Proving Temple's hypothesis for ¹A₁, ³A₁ and ³B₂ in HeH₃³⁺ (triangle with a long tail, R = 1.5 bohr)

Two electrons move in the continuum around fixed nuclei: H(1), H(2) and He form an equilateral triangle of side R, and H(3) is a distance 2R beyond He, on the line from the triangle's centre, where R = 1.5. In atomic units Ĥ = h₁ + h₂ + 1/r₁₂, with h = −∇²/2 − 1/r_H(1) − 1/r_H(2) − 2/r_He − 1/r_H(3). Energies omit the nuclear repulsion, 1/1.5 + 2·2/1.5 + 2/3 + 2·1/4.364 ≈ 4.458. The point group is C2v, with H(1) at (0, 0.75, −1.38), H(2) at (0, −0.75, −1.38), He at (0, 0, −0.08) and H(3) at (0, 0, 2.92). In each of the sectors ¹A₁ (totally symmetric), ³A₁ and ³B₂ (transforming like y), the levels are E₀ ≤ E₁ ≤ …, with each multiplet counted once. How much repulsion must a bound on E₁ keep for Temple's inequality to bound E₀?

Bounds are rounded outwards (lower ones and ρ down, upper ones up). Gaps and widths come from the printed numbers, and the gaps are rounded up.

For a normalized ψ of K symmetrized correlated Gaussians, λ = ⟨Ĥ⟩ is an upper bound and r = (Ĥ − λ)ψ is the residual. If λ < ρ ≤ E₁, then (Ĥ − E₀)(Ĥ − ρ) ≥ 0, which gives Temple's E₀ ≥ λ − ‖r‖²/(ρ − λ). Even with half its kinetic energy, h is certified to stay above −6.3. So with T the electrons' kinetic energy and any s > 0, Ĥ + c ≥ (T + s)/2 for c = 12.6 + s/2. Dividing the product by Ĥ + c discounts the residual's short wavelengths, and gives the weighted bound E₀ ≥ λ − μ(ρ + c)/(ρ − λ) for a certified μ ≥ 2⟨r|(T + s)⁻¹|r⟩. Both norms are rounded up far enough to cover the rounding of λ.

The states of h below −0.579 are counted by the eigenvalues above 1 of its Birman–Schwinger kernel. Expanding that in 2024 Sturmians, with a bound on the rest, shows that eigenvalue number 31 is at most 0.978, so there are only 30: 13×a₁ + 7×b₂ + 7×b₁ + 3×a₂. Gaussian orbitals |i⟩ approximate those, and 5×a₁ + b₂ + 2×b₁ + a₂ more, marked °, allow for correlation. Bounds on their residuals prove h ≥ Σ eᵢ|i⟩⟨i| − 0.579(1 − P), where P projects on all 39. These are the main ones used below, with their radius about the centre of charge, their mean inverse distance from each kind of centre (which shows where they sit) and their e:

orbital | √⟨r²⟩ | ⟨1/r_H(1)⟩ | ⟨1/r_He⟩ | ⟨1/r_H(3)⟩ | e
1a₁ | 0.923 | 0.76 | 1.92 | 0.31 | −3.729
2a₁ | 1.75 | 0.98 | 0.91 | 0.27 | −2.384
1b₂ | 1.83 | 0.86 | 0.69 | 0.26 | −2.025
3a₁ | 2.6 | 0.33 | 0.55 | 0.79 | −1.727
4a₁ | 2.8 | 0.39 | 0.49 | 0.60 | −1.379
2b₂ | 2.5 | 0.50 | 0.50 | 0.34 | −1.285
5a₁ | 3.2 | 0.49 | 0.47 | 0.25 | −1.157
7a₁ | 3.6 | 0.37 | 0.44 | 0.41 | −1.012
3b₂ | 3.7 | 0.37 | 0.39 | 0.22 | −1.007
8a₁ | 4.2 | 0.27 | 0.30 | 0.36 | −0.863
4b₂ | 3.8 | 0.33 | 0.32 | 0.38 | −0.855
5b₂ | 4.8 | 0.28 | 0.27 | 0.21 | −0.718
8b₂° | 3.0 | 0.84 | 0.81 | 0.27 | −0.366
18a₁° | 3.0 | 0.58 | 1.79 | 0.46 | −0.041

Without repulsion a configuration has its bare energy, the sum of its e. A state with an electron outside P is only known to lie above −3.729 − 0.579 = −4.308, a ceiling on every bound from these orbitals. Bazley's projection restores part of the repulsion: by Cauchy–Schwarz, 1/r₁₂ is at least the operator that is (Q r₁₂ Q)⁻¹ on a set Q of configurations and 0 elsewhere, so that replacement lowers every level. A bound is set either by an eigenvalue of the matrix inside Q or by something left outside. Q starts from the lowest two configurations. Each later step adds the lowest one outside if that holds the bound down, and otherwise the one that gains most at that step. The first few give a certificate: with their bare energies D on a diagonal and a rounded matrix M ≥ Q r₁₂ Q, completing squares in D + M⁻¹ − x leaves as many negative ones as there are eigenvalues below x. That is done with the exact M⁻¹ and shown rounded, without terms under 0.0005, and rounding M and x can leave it a little below the table's row for the same configurations. The conclusions use each table's last row, and not these short certificates. Each table also shows how far below λ the two bounds on E₀ fall with that ρ, rounded up.

¹A₁ has 18·19/2 (a₁⊗a₁) + 8·9/2 (b₂⊗b₂) + 9·10/2 (b₁⊗b₁) + 4·5/2 (a₂⊗a₂) = 262 configurations. With K = 256 (110 s), λ = −6.3792626, ‖r‖² = 0.0604, s = 2, c = 13.6 and μ = 1.69×10⁻⁶.

added to Q | its bare energy | ρ set by | ρ | ρ − λ | Temple gap | weighted gap
nothing |  | 1a₁ 2a₁ | −6.113 | 0.2662626 | 0.227 | 0.0000476
(1a₁)² | −3.729 − 3.729 = −7.458 | 1a₁ 2a₁ | −6.113 | 0.2662626 | 0.227 | 0.0000476
1a₁ 2a₁ | −3.729 − 2.384 = −6.113 | 1a₁ 3a₁ | −5.456 | 0.9232626 | 0.0655 | 0.0000150
1a₁ 3a₁ | −3.729 − 1.727 = −5.456 | Q's matrix | −5.412 | 0.9672626 | 0.0625 | 0.0000144
1a₁ 5a₁ | −3.729 − 1.157 = −4.886 | Q's matrix | −5.398 | 0.9812626 | 0.0616 | 0.0000142
1a₁ 18a₁° | −3.729 − 0.041 = −3.770 | Q's matrix | −5.387 | 0.9922626 | 0.0609 | 0.0000140
1a₁ 7a₁ | −3.729 − 1.012 = −4.741 | Q's matrix | −5.381 | 0.9982626 | 0.0606 | 0.0000140
all 262 |  | Q's matrix | −5.326 | 1.0532626 | 0.0574 | 0.0000133

Dropping the repulsion already gives ρ > λ. For the first three, with x = −5.413:

rows of M | rows of M⁻¹, to four decimals | diagonal of D + M⁻¹ − x
1.117  −0.221  −0.245 | 0.9423  0.1407  0.0877 | −1.1027
−0.221  1.503  −0.037 | 0.1407  0.6866  0.0222 | −0.0134
−0.245  −0.037  2.693 | 0.0877  0.0222  0.3796 | 0.3366

The quadratic form is about −1.103(v₁ − 0.128v₂ − 0.080v₃)² + 0.344(v₃ + 0.097v₂)² + 0.0013v₂². Outside Q nothing is below 1a₁ 4a₁ at −5.108, so E₁ ≥ −5.413, against the table's −5.412.

³A₁ has 18·17/2 (a₁⊗a₁) + 8·7/2 (b₂⊗b₂) + 9·8/2 (b₁⊗b₁) + 4·3/2 (a₂⊗a₂) = 223 configurations. With K = 256 (100 s), λ = −5.5109848, ‖r‖² = 0.0636, s = 2, c = 13.6 and μ = 4.66×10⁻⁶.

added to Q | its bare energy | ρ set by | ρ | ρ − λ | Temple gap | weighted gap
nothing |  | 1a₁ 3a₁ | −5.456 | 0.0549848 | 1.16 | 0.0006903
1a₁ 2a₁ | −3.729 − 2.384 = −6.113 | 1a₁ 3a₁ | −5.456 | 0.0549848 | 1.16 | 0.0006903
1a₁ 3a₁ | −3.729 − 1.727 = −5.456 | 1a₁ 4a₁ | −5.108 | 0.4029848 | 0.158 | 0.0000982
1a₁ 4a₁ | −3.729 − 1.379 = −5.108 | Q's matrix | −5.091 | 0.4199848 | 0.152 | 0.0000945
1a₁ 7a₁ | −3.729 − 1.012 = −4.741 | Q's matrix | −5.084 | 0.4269848 | 0.149 | 0.0000930
2a₁ 3a₁ | −2.384 − 1.727 = −4.111 | Q's matrix | −5.081 | 0.4299848 | 0.148 | 0.0000924
1a₁ 8a₁ | −3.729 − 0.863 = −4.592 | Q's matrix | −5.079 | 0.4319848 | 0.148 | 0.0000920
all 223 |  | Q's matrix | −5.069 | 0.4419848 | 0.144 | 0.0000900

Dropping the repulsion already gives ρ > λ. For the first three, with x = −5.091:

rows of M | rows of M⁻¹, to four decimals | diagonal of D + M⁻¹ − x
1.851  −0.052  0.142 | 0.5424  0.0063  −0.0263 | −0.4796
−0.052  2.734  −0.414 | 0.0063  0.3741  0.0545 | 0.0091
0.142  −0.414  2.828 | −0.0263  0.0545  0.3629 | 0.3459

The quadratic form is about −0.480(v₁ − 0.013v₂ + 0.055v₃)² + 0.347(v₃ + 0.156v₂)² + 0.0008v₂². Outside Q nothing is below 1a₁ 5a₁ at −4.886, so E₁ ≥ −5.091.

³B₂ has 18·8 (a₁⊗b₂) + 9·4 (b₁⊗a₂) = 180 configurations. With K = 256 (99 s), λ = −5.172841, ‖r‖² = 0.0657, s = 5, c = 15.1 and μ = 5.94×10⁻⁶.

added to Q | its bare energy | ρ set by | ρ | ρ − λ | Temple gap | weighted gap
nothing |  | 1a₁ 2b₂ | −5.014 | 0.158841 | 0.414 | 0.000378
1a₁ 1b₂ | −3.729 − 2.025 = −5.754 | 1a₁ 2b₂ | −5.014 | 0.158841 | 0.414 | 0.000378
1a₁ 2b₂ | −3.729 − 1.285 = −5.014 | 1a₁ 3b₂ | −4.736 | 0.436841 | 0.151 | 0.000141
1a₁ 3b₂ | −3.729 − 1.007 = −4.736 | Q's matrix | −4.617 | 0.555841 | 0.119 | 0.000113
1a₁ 5b₂ | −3.729 − 0.718 = −4.447 | Q's matrix | −4.612 | 0.560841 | 0.118 | 0.000112
1a₁ 8b₂° | −3.729 − 0.366 = −4.095 | Q's matrix | −4.610 | 0.562841 | 0.117 | 0.000111
2a₁ 2b₂ | −2.384 − 1.285 = −3.669 | Q's matrix | −4.609 | 0.563841 | 0.117 | 0.000111
all 180 |  | Q's matrix | −4.601 | 0.571841 | 0.115 | 0.000110

Dropping the repulsion already gives ρ > λ. For the first three, with x = −4.617:

rows of M | rows of M⁻¹, to four decimals | diagonal of D + M⁻¹ − x
1.914  −0.003  −0.403 | 0.5355  −0.0051  0.0618 | −0.6015
−0.003  2.504  0.231 | −0.0051  0.4018  −0.0270 | 0.0048
−0.403  0.231  3.512 | 0.0618  −0.0270  0.2936 | 0.1746

The quadratic form is about −0.602(v₁ + 0.008v₂ − 0.103v₃)² + 0.181(v₃ − 0.152v₂)² + 0.0007v₂². Outside Q nothing is below 1a₁ 4b₂ at −4.584, so E₁ ≥ −4.617.

Below, E₀ is enclosed by λ and the smallest gap. Separate Ritz calculations bound E₁ from above. The width of E₀'s enclosure is given relative to the ionization energy (the ion's ground energy, from a separate trial function, less this level's upper bound: −3.726 + 6.379 = 2.653 for ¹A₁, −3.726 + 5.510 = 1.784 for ³A₁, −3.726 + 5.172 = 1.446 for ³B₂).

sector | leading configurations of E₀ → E₁ (uncertified) | E₀ | width | E₁ | E₁ − E₀
¹A₁ | (1a₁)² (93%) → 1a₁ 2a₁ (85%) | [−6.3792759, −6.3792626] | 0.00050% | [−5.326, −5.278] | [1.053, 1.102]
³A₁ | 1a₁ 2a₁ (98%) → 1a₁ 3a₁ (94%) | [−5.5110748, −5.5109848] | 0.0050% | [−5.069, −5.059] | [0.441, 0.453]
³B₂ | 1a₁ 1b₂ (98%) → 1a₁ 2b₂ (89%) | [−5.172951, −5.172841] | 0.0076% | [−4.601, −4.581] | [0.571, 0.592]

The second Ritz value of ψ's Gaussians, −4.577 in ³B₂, is above E₁ and would be a false ρ. The lowest triplet is ³A₁, as the same methods give ³B₂ ≥ −5.172951, ³B₁ ≥ −4.947 and ³A₂ ≥ −4.441.